The spin of five strongly repelling electrons on a seven-site cluster with 11 bonds

The seven sites have one orbital each, and the 11 bonds are 1–2–3–4–5–6, 1–5, 1–6, 2–4, 2–5, 2–6 and 2–7. The Hamiltonian is H = −t Σ hᵢⱼ + U Σ nᵢ↑nᵢ↓, where hᵢⱼ = Σσ (c†ᵢσ cⱼσ + h.c.) hops along a bond. Here t = 1, so energies are in units of t.

This finite Hubbard model holds five electrons, and E(S) is its lowest energy with total spin S. Which spin does the ground state have at large U, and from which U on can that be proved?

Each U that suffices for the proof is rounded up, as are bounds marked ≤. Ratios come from the printed numbers.

The one-electron levels are −3.6147, −1.0999, −0.3309, 0.4807, 1, 1.6603 and 1.9045. The fully polarized state fills the lowest five, for an energy of −3.5648 at any U. Let T be the hopping, P project on states with no doubly occupied site, and Q = 1 − P. At U = ∞ only PTP is left.

S | multiplets in P | in Q | lowest of T | lowest of PTP
1/2 | 105 | 385 | −9.7601 | −4.9558
3/2 | 84 | 140 | −8.1795 | −4.7379
5/2 | 21 | 0 | −3.5648 | −3.5648

The doublet wins at U = ∞, and since that state feels no repulsion, its energy E* ≈ −4.9558 is an upper bound at every U. For another spin, let γ be the height of PTP above E*, and κ the depth of T below E*, so that Q(H − E*)Q ≥ U − κ. With B = QTP, the Schur complement shows that this spin lies above E* once U > κ + ‖B(PTP − E*)⁻¹B†‖, and more crudely once U > κ + ‖B‖²/γ. For S = 3/2 the crude value is about 3.2237 + 17.33/0.2179. Keeping all of QHQ gives the exact U at which the spin passes E*. Each value is rounded up and verified (0.03 s in all), and covers every larger U. S = 5/2 has no states in Q, and stays above E*.

S | κ | γ | ‖B‖² | U that suffices: crude | with the resolvent | with all of QHQ
3/2 | 3.2237 | 0.2179 | 17.33 | 82.8 | 73.2 | 67

So the ground state is a doublet for every U ≥ 67. The crude test asks for 1.24 times that, and the resolvent for 1.09 times. The doublet's own energy is lower at finite U, and an upper bound found at one U holds for all smaller U. Using it in place of E* extends the proof a step at a time.

from U | E(1/2) ≤ | first other spin to reach it | proved down to U
67 | −5.2500 | 3/2 | 27
27 | −5.6465 | 3/2 | 13.9
13.9 | −6.1794 | 3/2 | 7.39
7.39 | −6.9044 | 3/2 | 3.45
3.45 | −7.8975 | 3/2 | 0.6
0.6 | −9.3271 | none | 0

Together these prove S = 1/2 for all U ≥ 0. Uncertified values of E(S) − E*, for the spins that depend on U, are:

U | S = 1/2 | S = 3/2
2 | −3.558 | −2.384
5 | −2.461 | −1.599
10 | −1.579 | −0.950
20 | −0.902 | −0.449
50 | −0.389 | −0.070
100 | −0.199 | 0.070
200 | −0.101 | 0.143

Other electron numbers N < 7 go the same way. Near ties at U = ∞ are left undecided.

N | E* | other S | κ | γ | ‖B‖² | U with the resolvent | with all of QHQ
2 | −5.6637 (S = 0) | 1 | −0.9491 | 0.9491 | 0.00 | 0 | 0
3 | −5.9122 (S = 1/2) | 3/2 | −0.8667 | 0.8667 | 0.00 | 0 | 0
4 | −5.8647 (S = 0) | 1 | 2.7955 | 0.0114 | 17.43 | 1319 | 1313
4 | the same | 2 | −1.2999 | 1.2999 | 0.00 | 0 | 0
6 | −2.830 (S = 0 or 1, within 0.01) | – | – | – | – | – | –